The saturation field of a spin-½ Heisenberg strip with two sites, one triangle and two squares per cell

Each cell n ∈ ℤ has spins aₙ and bₙ of length ½ (ħ = 1), and

H = H₀ − h Sᶻ_total, with H₀ = Σₙ [−aₙ·aₙ₊₁ − aₙ·bₙ₊₁ − bₙ·aₙ₊₂ + 1.5 aₙ·aₙ₊₂].

Bracket h_sat, the least h at which the polarized state is a ground state.

Bounds and percentage ranges are rounded outwards (lower ends down, upper ends up), but values after ≈ are rounded to the nearest. Excesses come from the printed numbers.

The polarized state has ⟨H₀⟩ = −3 × 1/4 + 1.5 × 1/4 = −0.375 per cell. A magnon (one spin lowered by a step) of momentum k costs an eigenvalue of h + T, where the Hermitian matrix T has

T_aa = 0.5 − cos k + 1.5 cos 2k, T_bb = 1, T_ab = −0.5 (e^(ik) + e^(−2ik)).

With u = cos k, det(h + T) = h² + 3u²h − uh − 2u³ + 3u² + 0.5u − 1.5. This is h(h + 2) at k = 0 and (h + 1)(h + 3) at k = π. Over all k, the largest root in h occurs at k ≈ 0.482π. Below it a magnon lowers the energy, so h_sat ≥ h₁ ≈ 1.23304.

For each spin let ν = ½ − Sᶻ and β = S⁺. Then, summing the quadratic form over sites, H = const + β†(h + T)β + V, with

V = Σₙ [−ν(aₙ)ν(aₙ₊₁) − ν(aₙ)ν(bₙ₊₁) − ν(bₙ)ν(aₙ₊₂) + 1.5 ν(aₙ)ν(aₙ₊₂)].

Magnons attract through ν(aₙ)ν(aₙ₊₁), ν(aₙ)ν(bₙ₊₁) and ν(bₙ)ν(aₙ₊₂), so h₁ might not suffice.

N magnons that change H₀ by E prove h_sat ≥ −E/N. On Bloch sums of the magnon pairs a₁b₁, a₁a₂, a₁a₄ and a₁a₆ with momentum π, H₀ changes by [[1.5, 0.5, 0, 0], [0.5, −1.5, 1.5, 0], [0, 1.5, 1, 1.5], [0, 0, 1.5, 1]], with lowest level at most −2.3896, so h_sat ≥ 1.1948, not yet above h₁. Each row below limits the span from the first magnon to the last, in sites ordered a₁, b₁, a₂, …, which cramps the larger N.

N | greatest span | states | momentum | mean span | h_sat ≥ | above h₁?
2 | 48 | 96 | π | 4.5 | 1.3976 | yes
3 | 24 | 552 | 0.52π | 13.8 | 1.2712 | yes
4 | 16 | 1120 | 0 | 11.8 | 1.0988 | no
5 | 12 | 990 | 0.63π | 9.4 | 0.7102 | no
6 | 12 | 1584 | π | 9.7 | 0.6051 | no

The two magnons favour a₁a₂ (54%), a₁a₄ (20%) and a₁a₆ (7.5%), with the rest spread over other configurations.

From above, H is the sum of the translates of

K = −(1/2) (a₁·a₂ + a₂·a₃) − a₁·b₂ − b₁·a₃ + (3/2) a₁·a₃ − h[(1/3) (aᶻ₁ + aᶻ₂ + aᶻ₃) + (1/2) (bᶻ₁ + bᶻ₂)],

whose polarized state lies below all its states with 1, 2, 3 and 4 magnons beyond h ≈ 2.660, 1.314, 0.881 and 0.562 respectively (no larger number needs more than the highest of these), so h_sat ≤ 2.660. Longer runs of sites, and added terms that cancel between translates, give these upper bounds:

best cluster tried of each length | equal shares | best terms added | excess over 1.3976 | time
a₁…a₃ | 2.660 | 1.703 | 22% | 0.09 s
a₁…b₃ | 2.963 | 1.692 | 21% | 0.1 s
b₁…b₄ | 3.180 | 1.683 | 20% | 0.2 s
a₁…b₄ | 1.798 | 1.683 | 20% | 0.3 s
a₁…a₅ | 1.775 | 1.554 | 11% | 3 s

So 1.3976 ≤ h_sat ≤ 1.554, which exceeds h₁ by 13.3 to 26.1%. The lower bound comes from the row with N = 2 and greatest span 48, and the upper from the row a₁…a₅, by separate certificates that are not printed.

With coupling g on aₙ·aₙ₊₂, and 2, 3 and 4 magnons kept within spans of only 32, 16 and 10 sites, which can understate or hide their binding:

g | h₁ | reached at | from 2 to 4 magnons | best upper bound on a₁…b₄
0.75 | 0.0211 | k ≈ 0.540π | 0.1486 (N = 2) | 0.3442
2.25 | 2.6562 | k ≈ 0.479π | 2.7819 (N = 2) | 3.1204
3 | 4.1186 | k ≈ 0.481π | 4.2156 (N = 2) | 4.5891
4.5 | 7.0803 | k ≈ 0.486π | 7.1371 (N = 2) | 7.5584